An electron and a repulsive charge in a spherical cavity: Temple and Lehmann bounds

In effective atomic units, H = −½∇² + 1/r acts in the 3D continuum region r < 5, with ψ = 0 at r = 5. Enclose E, the second level with ℓ = 2. Levels are counted within that sector.

Bounds, including intermediate ones, are rounded outwards (lower ones down, upper ones up). Gaps and percentages come from the printed numbers.

If E < ρ ≤ E₃, the third level, then (H − E)(H − ρ) ≥ 0. That gives Temple's E ≥ ⟨H⟩ − variance/(ρ − ⟨H⟩) whenever ⟨H⟩ < ρ. Since 1/r ≥ 0.2, and the third level without it is at least 3.037, E₃ ≥ 3.237. Rounding down, take ρ = 3.2.

Put r = 5x and write the radial function as r² f(x). On 0 < x < 1,
  Hf = [−x f″ − 6f′ + 10f]/(50x).
The measure is x⁶ dx, and f needs f(1) = 0. The first four basis functions are
  f₁ = 1 − x,  Hf₁ = (8/25)/x − 1/5
  f₂ = x − x²,  Hf₂ = −(3/25)/x + 12/25 − (1/5)x
  f₃ = x² − x³,  Hf₃ = −7/25 + (17/25)x − (1/5)x²
  f₄ = x³ − x⁴,  Hf₄ = −(12/25)x + (23/25)x² − (1/5)x³
i, j | ⟨fᵢ, fⱼ⟩ | ⟨fᵢ, Hfⱼ⟩ | ⟨Hfᵢ, Hfⱼ⟩
1, 1 | 1/252 | 17/4200 | 319/65625
1, 2 | 1/360 | 37/12600 | 711/175000
2, 2 | 1/495 | 29/12600 | 767/196875
1, 3 | 1/495 | 1/450 | 1133/315000
2, 3 | 1/660 | 61/33000 | 593/157500
3, 3 | 1/858 | 7/4500 | 191/49500
1, 4 | 1/660 | 43/24750 | 26/7875
2, 4 | 1/858 | 1/660 | 1411/385000
3, 4 | 1/1092 | 71/53625 | 4843/1237500
4, 4 | 1/1365 | 349/300300 | 997/243750

The 2×2 secular equation 105ε² − 348ε + 242 = 0 has roots 0.99280 and 2.3215 (rounded up), so E ≤ 2.3215. Lehmann's vector, which maximizes the Temple bound, is near
  f = 4f₁ − 3f₂ = 4 − 7x + 3x²,
  Hf = (41/25)/x − 56/25 + (3/5)x,
with ⟨H⟩ = 2079/2080 ≈ 0.9995 and variance 0.02244. Subtracting 0.02244/2.201 ≈ 0.0102 gives E ≥ 0.9893.
The 3×3 secular equation 87500ε³ − 657250ε² + 1376650ε − 801801 = 0 has roots 0.98459, 2.1046 and 4.4224 (rounded up), so E ≤ 2.1046. Lehmann's vector is near
  f = 11f₁ − 26f₂ + 14f₃ = 11 − 37x + 40x² − 14x³,
  Hf = (166/25)/x − 93/5 + (368/25)x − (14/5)x²,
with ⟨H⟩ = 17277/8210 ≈ 2.104 and variance 0.1712. Subtracting 0.1712/1.096 ≈ 0.156 gives E ≥ 1.948.
The 4×4 secular equation ε⁴ − 14.35429ε³ + 64.45623ε² − 108.1886ε + 56.79305 ≈ 0 has roots 0.98436, 2.0625, 3.6562 and 7.6514 (rounded up), so E ≤ 2.0625. Lehmann's vector is near
  f = 7f₁ + 11f₂ − 57f₃ + 37f₄ = 7 + 4x − 68x² + 94x³ − 37x⁴,
  Hf = (23/25)/x + 496/25 − (1468/25)x + (1136/25)x² − (37/5)x³,
with ⟨H⟩ = 35302/17025 ≈ 2.0735 and variance 0.058413. Subtracting 0.058413/1.1265 ≈ 0.0519 gives E ≥ 2.0216.

More polynomials close the gap, which is given relative to Δ = E₃ − E ≈ 1.44:
functions | Ritz upper | Temple with Ritz's vector | Lehmann lower | gap/Δ | seconds
2 | 2.4 | −0.7 | 0.9 | 1.0 | 0.002
3 | 2.11 | 1.92 | 1.96 | 0.10 | 0.003
4 | 2.063 | 1.922 | 2.022 | 0.028 | 0.003
5 | 2.0559 | 2.0458 | 2.0518 | 0.0028 | 0.005
7 | 2.055054 | 2.054902 | 2.054987 | 4.7e-5 | 0.007
9 | 2.05504796 | 2.05504715 | 2.05504763 | 2.3e-7 | 0.01
12 | 2.055047936669 | 2.055047936610 | 2.055047936654 | 1.0e-11 | 0.02

The lower bound that each floor gives, with four functions (the last is min Hψ/ψ for a polynomial with two nodes):
floor | ρ | Lehmann
potential's minimum | 3.237 | 2.0240
local energy | 3.49 | 2.0329
At ρ = 3.2, raising the lower bound from 2.022 to 2.055047936654 closes 81% of the 4-function gap.

Local-energy bounds on the same level as the outer wall moves:
outer wall's r | lower | upper
3.5 | 3.9514 | 3.9515
4.5 | 2.4883 | 2.4884
5 | 2.0550 | 2.0551
6.5 | 1.2856 | 1.2857